The one-dimensional soft-Coulomb model of [He–H–H–H]²⁺

Three electrons on a continuous line repel by w(r) = 1/√(r² + 0.25), in atomic units. Fixed nuclei of charges 2, 1, 1 and 1 at x = −2.25, −0.75, 0.75 and 2.25 attract each with v(x) = −2/√((x + 2.25)² + 0.25) − 1/√((x + 0.75)² + 0.25) − 1/√((x − 0.75)² + 0.25) − 1/√((x − 2.25)² + 0.25). E is the lowest doublet, and E′ the lowest quartet. Nuclear repulsion is not included.

Bounds, including those on v, orbital energies and Onsager's cost, are rounded outwards (lower ones down, upper ones up). Gaps and the percentage recovered come from the printed numbers.

Cutting the line at ±8 with Neumann conditions can only lower E, and v ≥ −0.696 outside. With one, two or three electrons out there, their repulsion dropped and the rest bounded as below, the energy is at least −7.179 − 0.696 = −7.875, −4.088 − 2 × 0.696 = −5.480 or −3 × 0.696 = −2.088. So a lower bound for |x| < 8 holds on the whole line, up to −7.875.

At the nuclei, v(−2.25) = −4 − 1/√2.5 − 1/√9.25 − 1/√20.5 = −5.182, v(−0.75) = −2/√2.5 − 2 − 1/√2.5 − 1/√9.25 = −4.226, v(0.75) = −2/√9.25 − 1/√2.5 − 2 − 1/√2.5 = −3.923 and v(2.25) = −2/√20.5 − 1/√9.25 − 1/√2.5 − 2 = −3.403. Inside the cuts, orbitals 1 to 5 have energies of at least −4.088, −3.409, −2.844, −2.195, −1.594. Dropping w gives E ≥ −2 × 4.088 − 3.409 = −11.585.

Onsager: w is positive definite, so the three electrons with countercharges 1.1, 0.7, 0.6 and 0.4 at −2.25, −0.75, 0.75 and 2.25 have energy ≥ 0, self-terms included. In place of their repulsion, v becomes −0.9/√((x + 2.25)² + 0.25) − 0.3/√((x + 0.75)² + 0.25) − 0.4/√((x − 0.75)² + 0.25) − 0.6/√((x − 2.25)² + 0.25), at a cost of ½(3 + 1.1² + 0.7² + 0.6² + 0.4²)w(0) + 1.43w(1.5) + 0.94w(3) + 0.44w(4.5) ≤ 6.531. The new levels inside the cuts give E ≥ −2 × 1.607 − 1.349 − 6.531 = −11.094, recovering 23% of w's effect (about 2.09).

A preliminary trial state gives E ≤ −9.48. Bazley's inequality w ≥ P[P(w + c)⁻¹P]⁻¹P − c holds for any projection P and shift c > 0. If P keeps the orbital products with energy under the cutoff −9.48 + 3c, all others stay at or above −9.48, and a finite matrix gives the bound. Projected singly, the pairs in the orbitals (1,1,2), even or odd under exchange, would trade means for harmonic means:
pair | number | ⟨w⟩ | 1/⟨1/(w + 0.1)⟩ − 0.1
(1,1) even | 1 | 1.213 | 0.990
(1,2) odd | 1.5 | 0.677 − 0.167 ≈ 0.510 | 0.438
(1,2) even | 0.5 | 0.677 + 0.167 ≈ 0.844 | 0.581
First order is about −11.585 + 1.213 + 1.5 × 0.510 + 0.5 × 0.844 ≈ −9.185. The cutoff −9.18 keeps twelve doublets and gives −9.581. The best trial state's main configurations in the first eight orbitals have these uncertified weights.
orbitals | energy | in that matrix's lowest state | in the best trial state
(1,1,2) | −2 × 4.088 − 3.409 = −11.585 | 0.7283 | 0.6960
(1,1,3) | −2 × 4.088 − 2.844 = −11.020 | 0.2411 | 0.2435
(1,1,4) | −2 × 4.088 − 2.195 = −10.371 | 0.0144 | 0.0170
(2,2,3) | −2 × 3.409 − 2.844 = −9.662 | 0.0085 | 0.0114
(1,2,4) | −4.088 − 3.409 − 2.195 = −9.692 | 0.0054 | 0.0082
(2,3,3) | −3.409 − 2 × 2.844 = −9.097 | left out | 0.0056
(1,2,5) | −4.088 − 3.409 − 1.594 = −9.091 | left out | 0.0043
all others | – | 0.0023 | 0.0140

Rayleigh–Ritz with walls at ±8 gives upper bounds, and gaps are relative to w's effect, 2.09.
c | cutoff | Neumann states | lower | upper | gap | time
0.1 | −9.18 | 12 | −9.59 | −9.44 | 7.2% | 20 ms
0.5 | −7.98 | 39 | −9.525 | −9.482 | 2.1% | 30 ms
1 | −6.48 | 112 | −9.509 | −9.491 | 0.86% | 40 ms
2 | −3.48 | 448 | −9.5004 | −9.4953 | 0.24% | 0.12 s
3 | −0.48 | 1096 | −9.4982 | −9.4961 | 0.10% | 0.56 s
With fewer states, Neumann cuts at ±3 give −9.938 inside but only −10.562 outside, and walls there give −8.975. Neumann cuts at ±5 give −9.502 inside and −8.440 outside, and walls there give −9.494. Altogether −9.4982 ≤ E ≤ −9.4961.

The same method encloses the other state.
state | bound without w (inside the cuts) | main orbitals and weight | lower | upper | minus E
lowest quartet | −10.341 | (1,2,3), 91% | −8.90998 | −8.90978 | [0.58612, 0.58842]

Moving the four nuclei gives:
spacings | nuclear repulsion | that plus E | E′ − E
0.5, 0.5, 0.5 | 4w(0.5) + 3w(1) + 2w(1.5) = 9.6050 | [−4.0054, −3.9998] | [2.3817, 2.3915]
1, 1, 1 | 4w(1) + 3w(2) + 2w(3) = 5.6905 | [−5.4295, −5.4224] | [1.1397, 1.1489]
1.5, 1.5, 1.5 | 4w(1.5) + 3w(3) + 2w(4.5) = 3.95794 | [−5.5403, −5.5381] | [0.58612, 0.58842]
2, 2, 2 | 4w(2) + 3w(4) + 2w(6) = 3.0167 | [−5.4343, −5.4265] | [0.34674, 0.35549]
3, 3, 3 | 4w(3) + 3w(6) + 2w(9) = 2.0353 | [−5.234, −5.213] | [0.17680, 0.19799]
So along this path the total has a local minimum between (1, 1, 1) and (2, 2, 2).